Is the ground state in a magnetic field rotationally symmetric?

(a) A particle in the plane has H = −∇² − BL + B²r²/4 + v, with L its angular momentum, B = 1 and v = r²/2 + 4/r⁴. Let E(m) be its lowest energy with L = m. Without a field the ground state has m = 0. Prove or refute that it still has.
(b) As in (a), with B = 6.

Bounds are rounded outwards (lower ones down, upper ones up). Differences and percentages come from the rounded numbers as printed.

(a) For ψ = rᵐe^(imθ)f(r) with m ≥ 0, f is a radial function in 2m + 2 dimensions with V = v + B²r²/4 − mB, and E(−m) = E(m) + 2mB.

For m = 2, V = 3r²/4 − 2 + 4/r⁴. Take f = φ = r^(3/2) e^(−r²/2), so that f′/φ = 3/(2r) − r. Averaging over the normalized φ², ⟨rⁿ⁺²⟩/⟨rⁿ⟩ = (n + 9)/2, so ⟨1/r⁴⟩ = 4/35, ⟨1/r²⟩ = 2/7 and ⟨r²⟩ = 9/2. Then
  kinetic = ⟨r² − 3 + 9/(4r²)⟩ = 9/2 − 3 + 9/14 = 15/7
  potential = ⟨3r²/4 − 2 + 4/r⁴⟩ = 27/8 − 2 + 16/35 = 513/280
and E(2) ≤ 15/7 + 513/280 = 159/40 < 3.98.

For m = 0, V = 3r²/4 + 4/r⁴. For real W(r), integrating ‖ψ′ + Wψ‖² by parts gives H = A†A + U, with A = d/dr + W and U = V + div W − W², where div W = W′ + W/r (it is enough to treat ψ that vanish near r = 0). As A†A ≥ 0, E(0) ≥ inf U, and a number lies under U if the difference can be written with no negative term. With W = b + a/r, U = 3r²/4 − b² + (b − 2ab)/r − a²/r² + 4/r⁴, and inf U is largest near a = −5.00 and b = 3.15. For W = 16/5 − 5/r,
  div W = 16/(5r) and W² = 256/25 − 32/r + 25/r²
  U = 3r²/4 − 256/25 + 176/(5r) − 25/r² + 4/r⁴
  r⁴(U − 431/100) = 3r⁶/4 − 291r⁴/20 + 176r³/5 − 25r² + 4 = (r − 2)²[(r − 5/6)²(3r²/4 + 17r/4 + 1321/1680) + (19/84)(r − 17/12)²] + r²/5 ≥ 0
so E(0) ≥ 431/100 = 4.31.

So the claim is false. Uncertified, the levels for m = 0 to 4 are 4.603, 3.968, 3.953, 4.325 and 4.888. The proved E(0) − E(2) ≥ 4.31 − 3.98 = 0.33 is 51% of the numerical difference.

(b) For m = 5, V = 19r²/2 − 30 + 4/r⁴. Take f = φ = e^(−3r²/2), so that f′/φ = −3r. Averaging over the normalized φ², ⟨rⁿ⁺²⟩/⟨rⁿ⟩ = (n + 12)/6, so ⟨1/r⁴⟩ = 9/20 and ⟨r²⟩ = 2. Then
  kinetic = ⟨9r²⟩ = 18
  potential = ⟨19r²/2 − 30 + 4/r⁴⟩ = 19 − 30 + 9/5 = −46/5
and E(5) ≤ 18 − 46/5 = 44/5 = 8.8.

For m = 0, V = 19r²/2 + 4/r⁴. With W = ar, U = (19/2 − a²)r² + 2a + 4/r⁴, and inf U is largest near a = 1.02. For W = r,
  div W = 2 and W² = r²
  U = 17r²/2 + 2 + 4/r⁴
  r⁴(U − 57/4) = 17r⁶/2 − 49r⁴/4 + 4 = (r² − 1)²(17r²/2 + 15/4) + (r² − 1/2)² ≥ 0
so E(0) ≥ 57/4 = 14.25.

So the claim is false. Uncertified, the levels for m = 0 to 5 are 21.023, 15.940, 12.545, 10.469, 9.286 and 8.648. The proved E(0) − E(5) ≥ 14.25 − 8.8 = 5.45 is 44% of the numerical difference.